A wire network of nine cells at flux 1/3 per square

1 2 3 4 ·
5 6 6 4 ·
7 8 6 6 9

Equal digits mark the unit squares of one cell, and thin wires follow the cells' outlines. With f = 1/3 flux quanta per square, bound the lowest eigenvalue λ of (−i d/ds − a)², where a is the vector potential along a wire and junctions are Kirchhoff. In a superconductor, λ sets the Little–Parks shift of Tc.

Bounds are rounded outwards (lower ones down, upper ones up). Percentages come from the printed bounds.

From the picture's lower left corner, the junctions are at A(1, 3), B(2, 3), C(3, 3), D(0, 2), E(1, 2), F(2, 2), G(3, 2), H(0, 1), I(1, 1), J(4, 1), K(1, 0), L(2, 0), M(4, 0). A ring of length P whose flux is δ from an integer costs at least (2πδ/P)². Share out each wire's kinetic energy among rings:

cells enclosed | wires | P | flux | level | share | share×level ≥
1 | AD AE DE | 4 | 1/3 | π²/36 | 1/6 | 0.0456
2 | AB AE BF EF | 4 | 1/3 | π²/36 | 1/6 | 0.0456
3 | BC BF CG FG | 4 | 1/3 | π²/36 | 1/6 | 0.0456
4 | CG CJ GJ | 6 | 2/3 | π²/81 | 1/3 | 0.0406
5 | DE DH EI HI | 4 | 1/3 | π²/36 | 1/6 | 0.0456
6 | EF EI FG GJ IL JM LM | 10 | 4/3 | π²/225 | 1/3 | 0.0146
7 | HI HK IK | 4 | 1/3 | π²/36 | 1/6 | 0.0456
8 | IK IL KL | 4 | 1/3 | π²/36 | 1/6 | 0.0456
9 | JM JM′ | 4 | 1/3 | π²/36 | 1/6 | 0.0456
6, 8 | EF EI FG GJ IK JM KL LM | 10 | 5/3 | π²/225 | 1/3 | 0.0146
2, 3, 4, 6 | AB AE BC CJ EI IL JM LM | 12 | 8/3 | π²/324 | 1/6 | 0.0050
1, 2, 3, 4, 5, 6, 7, 8, 9 | AB AD BC CJ DH HK JM′ KL LM | 16 | 13/3 | π²/576 | 1/6 | 0.0028

No wire's shares may exceed 1 in all, and each wire collects share×level from every ring through it. The phase θ is for later.

wire | cells beside it | ℓ | θ = 2πf∫x dy | share used | cost per probability
AB | 2 | 1 | 0 | 1/2 | 0.0456 + 0.0050 + 0.0028 = 0.0534
AD | 1 | 2 | 0 | 1/3 | 0.0456 + 0.0028 = 0.0484
AE | 1, 2 | 1 | −2π/3 | 1/2 | 0.0456 + 0.0456 + 0.0050 = 0.0962
BC | 3 | 1 | 0 | 1/2 | 0.0456 + 0.0050 + 0.0028 = 0.0534
BF | 2, 3 | 1 | −4π/3 | 1/3 | 0.0456 + 0.0456 = 0.0912
CG | 3, 4 | 1 | −2π | 1/2 | 0.0456 + 0.0406 = 0.0862
CJ | 4 | 3 | −16π/3 | 2/3 | 0.0406 + 0.0050 + 0.0028 = 0.0484
DE | 1, 5 | 1 | 0 | 1/3 | 0.0456 + 0.0456 = 0.0912
DH | 5 | 1 | 0 | 1/3 | 0.0456 + 0.0028 = 0.0484
EF | 2, 6 | 1 | 0 | 5/6 | 0.0456 + 0.0146 + 0.0146 = 0.0748
EI | 5, 6 | 1 | −2π/3 | 1 | 0.0456 + 0.0146 + 0.0146 + 0.0050 = 0.0798
FG | 3, 6 | 1 | 0 | 5/6 | 0.0456 + 0.0146 + 0.0146 = 0.0748
GJ | 4, 6 | 2 | −2π | 1 | 0.0406 + 0.0146 + 0.0146 = 0.0698
HI | 5, 7 | 1 | 0 | 1/3 | 0.0456 + 0.0456 = 0.0912
HK | 7 | 2 | 0 | 1/3 | 0.0456 + 0.0028 = 0.0484
IK | 7, 8 | 1 | −2π/3 | 2/3 | 0.0456 + 0.0456 + 0.0146 = 0.1058
IL | 6, 8 | 2 | −4π/3 | 2/3 | 0.0146 + 0.0456 + 0.0050 = 0.0652
JM | 6, 9 | 1 | −8π/3 | 1 | 0.0146 + 0.0456 + 0.0146 + 0.0050 = 0.0798
JM′ | 9 | 3 | −10π/3 | 1/3 | 0.0456 + 0.0028 = 0.0484
KL | 8 | 1 | 0 | 2/3 | 0.0456 + 0.0146 + 0.0028 = 0.0630
LM | 6 | 2 | 0 | 1 | 0.0146 + 0.0146 + 0.0050 + 0.0028 = 0.0370

The cheapest wire bounds the whole, so λ ≥ 0.0370, set by LM. From above, London's trial state has constant modulus. If its phase winds (1, 0, 0, 1, 0, 2, 0, 0, 0) times around the cells, its loop currents 2πj obey Kirchhoff's equations, with lengths as resistances and winding − flux as the source:

4j₁ − j₂ − j₅ = 1 − 1/3
−j₁ + 4j₂ − j₃ − j₆ = −1/3
−j₂ + 4j₃ − j₄ − j₆ = −1/3
−j₃ + 6j₄ − 2j₆ = 1 − 2/3
−j₁ + 4j₅ − j₆ − j₇ = −1/3
−j₂ − j₃ − 2j₄ − j₅ + 10j₆ − 2j₈ − j₉ = 2 − 4/3
−j₅ + 4j₇ − j₈ = −1/3
−2j₆ − j₇ + 4j₈ = −1/3
−j₆ + 4j₉ = −1/3

Thus j ≈ (0.1319, −0.0635, −0.0796, 0.0513, −0.0755, 0.0271, −0.1276, −0.1017, −0.0766), and Σj×(right side) ≈ 0.2979. Times 4π², over the total length 30, this gives λ ≤ 0.3921. The windings (0, 0, 0, 1, 1, 2, 0, 0, 0) give the next-lowest value, 0.4076.

Solving on each wire gives an exact count. The levels below k² number Σ⌊kℓ/π⌋ plus the negative pivots of the Hermitian matrix with diagonal Σ cot kℓ and off-diagonals −Σexp(iθ)/sin kℓ.

Here every kℓ is below π, so only the pivots count.

k | pivots, A to M | count
0.4832 | 4.50, 4.69, 2.95, 4.08, 5.42, 3.79, 2.03, 3.16, 4.30, 1.74, 3.29, 1.95, 0.00072 | 0
0.4833 | 4.50, 4.69, 2.94, 4.08, 5.41, 3.79, 2.03, 3.16, 4.30, 1.74, 3.29, 1.95, −0.0018 | 1

The count gives 0.233482 ≤ λ ≤ 0.233579. The rings reach 16% of that upper bound, and London's exceeds it by 68%.

The three methods at this and other fields:

flux f | rings' bound, best shares | λ | London's bound | windings
1/12 | 0.0303 | 0.0626 to 0.0627 | 0.0664 | (0, 0, 0, 0, 0, 1, 0, 0, 0)
1/6 | 0.0547 | 0.127 to 0.128 | 0.151 | (0, 0, 0, 0, 0, 1, 0, 0, 0)
1/4 | 0.0685 | 0.199 to 0.200 | 0.309 | (0, 0, 0, 1, 0, 1, 0, 0, 0)
1/3 | 0.0385 | 0.233482 to 0.233579 | 0.393 | (1, 0, 0, 1, 0, 2, 0, 0, 0)
5/12 | 0.0539 | 0.242 to 0.243 | 0.415 | (0, 1, 0, 1, 0, 2, 1, 0, 0)
1/2 | 0.0808 | 0.248 to 0.249 | 0.439 | (0, 1, 0, 1, 1, 2, 0, 1, 0)